Binary alloy on the pyrochlore lattice, with V₁, V₂ and W

The infinite pyrochlore lattice has sites (0,0,0), (1,1,0), (1,0,1), (0,1,1), repeated with periods (2,2,0), (2,0,2) and (0,2,2), with metric R² = x² + y² + z². Each site has an occupation n = 0 or 1, and H = Σ V nᵢnⱼ + Σ W nᵢnⱼnₖ, counting each pair once, with couplings labelled by symmetry class. A solute atom has n = 1, and a host atom n = 0. W acts on every image of the triangle (−1,−1,0), (0,0,0), (1,0,1) (6 per site).

class | R² | example | pairs per site
1 | 2 | (0,0,0) to (1,1,0) | 3
2 | 6 | (0,0,0) to (2,−1,1) | 6

Bound the least energy per site E₀ at each concentration θ from 0 to 1, for (V₁, V₂, W) = (−20, −5, 8), (10, −3, −1), (5, −1, −1), (4, 1, −1) and (4, −1, −1).

With spatial averages θ = ⟨n⟩, P = ⟨nᵢnⱼ⟩ and T = ⟨nᵢnⱼnₖ⟩, the energy per site is E = 3V₁P₁ + 6V₂P₂ + 6WT. An inequality that holds in every state of a small cluster can be averaged over all the cluster's symmetry images. That makes it a linear constraint on these moments in any configuration, periodic or not. Below, a, b, c, … are the values on a cluster's sites, in order, and brackets give the classes of their pairs. Coexisting domains of two structures attain the chord between their points (θ, E). Kanamori's method proves a chord to be E₀ by writing E minus the chord as a sum of nonnegative terms.

For (−20, −5, 8), E = −60P₁ − 30P₂ + 48T. A search of periodic cells suggests these structures, with moments (θ, P₁, P₂, T):
I: the pure host; (0, 0, 0, 0); E = 0
II: host atoms only where x + y + z ≡ 0 mod 4 (4-site cell, space group R-3m); (3/4, 1/2, 1/2, 1/4); E = −33
III: the pure solute; (1, 1, 1, 1); E = −42

On the triangle a (−1,−1,0), b (0,0,0), c (1,0,1) [ab, bc in class 1; abc in T], L₁ = ⟨b(1−a)(1−c)⟩ = θ − 2P₁ + T ≥ 0.
On the triangle a (−1,−1,0), b (0,0,0), c (1,0,1) [ab, bc in class 1; ac in 2; abc in T], ⟨a(1−b)(1−c) + c(1−a)(1−b)⟩ = 2θ − 2P₁ − 2P₂ + 2T, so L₂ = θ − P₁ − P₂ + T ≥ 0.
On the tetrahedron a (−1,−1,0), b (0,0,0), c (1,0,1), d (0,1,1) [ab, bc, bd, cd in 1; ac, ad in 2; abc, abd in T], L₃ = ⟨abcd + a(1−b)(1−c)(1−d) + b(1−a)(1−c)(1−d) + cd(1−a)(1−b)⟩ = 2θ − 3P₁ − 2P₂ + 4T ≥ 0.
Chord I–II is exact, as E + 44θ = 14L₁ + 26L₂ + 2L₃ ≥ 0.
On (0,0,0), (2,−1,1) [in class 2], L₄ = ⟨(1−a)(1−b)⟩ = 1 − 2θ + P₂ ≥ 0.
Chord II–III is exact, as E − (−36θ − 6) = 12L₁ + 36L₂ + 6L₄ ≥ 0.

A linear program at fixed θ also bounds E₀, starting from the range that the one-site moment leaves each term alone (Fréchet's inequalities). The table gives its bound at the θ of II as larger clusters are admitted, and the gap there, relative to the 21/8 by which II beats a random arrangement with the same θ, which has E = −243/8.

θ | 3/4 | gap
each term alone (Fréchet) | −111/2 | 857%
plus L on ≤ 3 sites | −33 | 0
plus L on ≤ 4 sites | −33 | 0

For (10, −3, −1), E = 30P₁ − 18P₂ − 6T. The candidates are:
I: θ = 0, E = 0
IV: solute atoms only at (0,0,0), (3,2,1), (1,3,2), (2,1,3), with periods (4,0,0), (0,4,0), (0,0,4) (16-site cell, space group P4₃32); (1/4, 0, 1/8, 0); E = −9/4
V: solute atoms only where 2x + y ≡ 0, 1 mod 4 (8-site cell, space group P4₃22); (1/2, 1/6, 1/3, 1/12); E = −3/2
VI: host atoms only at (0,0,0), (3,2,1), (1,3,2), (2,1,3), with periods (4,0,0), (0,4,0), (0,0,4) (16-site cell, space group P4₃32); (3/4, 1/2, 5/8, 3/8); E = 3/2
III: θ = 1, E = 6

On (0,0,0), (1,1,0), (2,−1,1) [ab in 1; ac, bc in 2], the integer N = a+b−c has ⟨N⟩ = θ and ⟨N²⟩ = 3θ + 2P₁ − 4P₂, so N(N−1) ≥ 0 gives L₅ = θ + P₁ − 2P₂ ≥ 0.
On the sites of L₁, ⟨ab(1−c) + bc(1−a)⟩ = 2P₁ − 2T, so L₆ = P₁ − T ≥ 0.
Chord I–IV is exact, as E + 9θ = 9L₅ + 6L₆ + 15P₁ ≥ 0.
On a (0,0,0), b (1,1,0), c (2,2,0), d (1,0,1), e (0,1,1), add these lines, whose means follow the arrows:
  −(a + b + d + e) → −4θ
  ab + ad + ae + bc + bd + be + de → 7P₁
  −(bcd + bce) → −2T
Over 2⁵ states the least sum is −1, so L₇ = 1 − 4θ + 7P₁ − 2T ≥ 0.
Chord IV–V is exact, as E − (3θ − 3) = 9L₅ + 3L₇ ≥ 0.
On the regular tetrahedron a (0,0,0), b (1,1,0), c (1,0,1), d (0,1,1) [all pairs in class 1], N = a+b+c+d has ⟨N⟩ = 4θ and ⟨N²⟩ = 4θ + 12P₁, so (N−2)(N−3) ≥ 0 gives L₈ = 3 − 8θ + 6P₁ ≥ 0.
On the tetrahedron a (−1,−1,0), b (0,0,0), c (1,0,1), d (0,1,1) [ab, bc, bd, cd in class 1; abc, abd in T], L₉ = ⟨a(1−c)(1−d) + bcd(1−a) + (1−a)(1−b)(1−c)(1−d)⟩ = 1 − 3θ + 4P₁ − 2T ≥ 0.
Chord V–VI is exact, as E − (12θ − 15/2) = 9L₅ + (3/2)L₈ + 3L₉ ≥ 0.
Chord VI–III is exact, as E − (18θ − 12) = 18L₂ + 12L₉ ≥ 0.
The formation energies E − 6θ are −15/4 (IV), −9/2 (V) and −3 (VI). At θ = 1/2 the linear program's bound, with Fréchet's inequalities always kept, drops from −3/2 to −3 without L₅. No other single L matters there.

For (5, −1, −1), E = 15P₁ − 6P₂ − 6T. The candidates are:
I: θ = 0, E = 0
IV: θ = 1/4, E = −3/4
V: θ = 1/2, E = 0
III: θ = 1, E = 3

Chord I–IV is exact, as E + 3θ = 3L₅ + 6L₆ + 6P₁ ≥ 0.
On a (2,1,−1), b (0,0,0), c (1,1,0), d (2,2,0), e (1,0,1), f (0,1,1), add:
  −(b + c + e + f) → −4θ
  ac + bc + be + bf + cd + ce + cf + ef → 8P₁
  −(abc + ace + cde + cdf) → −4T
Over 2⁶ states the least sum is −1, so L₁₀ = 1 − 4θ + 8P₁ − 4T ≥ 0.
Chord IV–V is exact, as E − (3θ − 3/2) = 3L₅ + (3/2)L₁₀ ≥ 0.
Chord V–III is exact, as E − (6θ − 3) = 3L₅ + 3L₉ ≥ 0.
The formation energies E − 3θ are −3/2 (IV) and −3/2 (V). At θ = 1/2 the linear program's bound drops from 0 to −3/4 without L₅. No other single L matters there.

For (4, 1, −1), E = 12P₁ + 6P₂ − 6T. The candidates are:
I: θ = 0, E = 0
VII: solute atoms only where x − y − z ≡ 2 mod 4 (4-site cell, space group R-3m); (1/4, 0, 0, 0); E = 0
VIII: solute atoms only where z ≡ 1 mod 2 (4-site cell, space group Imma); (1/2, 1/6, 1/6, 0); E = 3
III: θ = 1, E = 12

Chord I–VII is exact, as E = 6L₆ + 6P₁ + 6P₂ ≥ 0.
On the sites of L₃, L₁₁ = ⟨acd + bcd(1−a) + (1−a)(1−b)(1−c)(1−d)⟩ = 1 − 4θ + 4P₁ + 2P₂ − 2T ≥ 0.
Chord VII–VIII is exact, as E − (12θ − 3) = 3L₁₁ ≥ 0.
On the sites of L₂, L₁₂ = ⟨(1−a)(1−b)(1−c)⟩ = 1 − 3θ + 2P₁ + P₂ − T ≥ 0.
Chord VIII–III is exact, as E − (18θ − 6) = 6L₁₂ ≥ 0.
The formation energies E − 12θ are −3 (VII) and −3 (VIII).

For (4, −1, −1), E = 12P₁ − 6P₂ − 6T. The candidates are:
I: θ = 0, E = 0
IV: θ = 1/4, E = −3/4
III: θ = 1, E = 0

Chord I–IV is exact, as E + 3θ = 3L₅ + 6L₆ + 3P₁ ≥ 0.
On a (2,1,−1), b (1,2,−1), c (0,0,0), d (1,1,0), e (2,2,0), f (1,0,1), g (0,1,1), add:
  −(a + b + c + e + f + g) − 2d → −8θ
  2(ad + bd + cd + de + df + dg) + ab + ae + be + cf + cg + fg → 18P₁
  −2(acd + adf + bcd + bdg + def + deg) → −12T
Over 2⁷ states the least sum is −2, so L₁₃ = 1 − 4θ + 9P₁ − 6T ≥ 0.
Chord IV–III is exact, as E − (θ − 1) = 3L₅ + L₁₃ ≥ 0.
At θ = 1/4 the linear program's bound drops from −3/4 to −3/2 without L₅. No other single L matters there.

The searches whose results were kept took 0.4 s, with candidate clusters and inequalities already listed.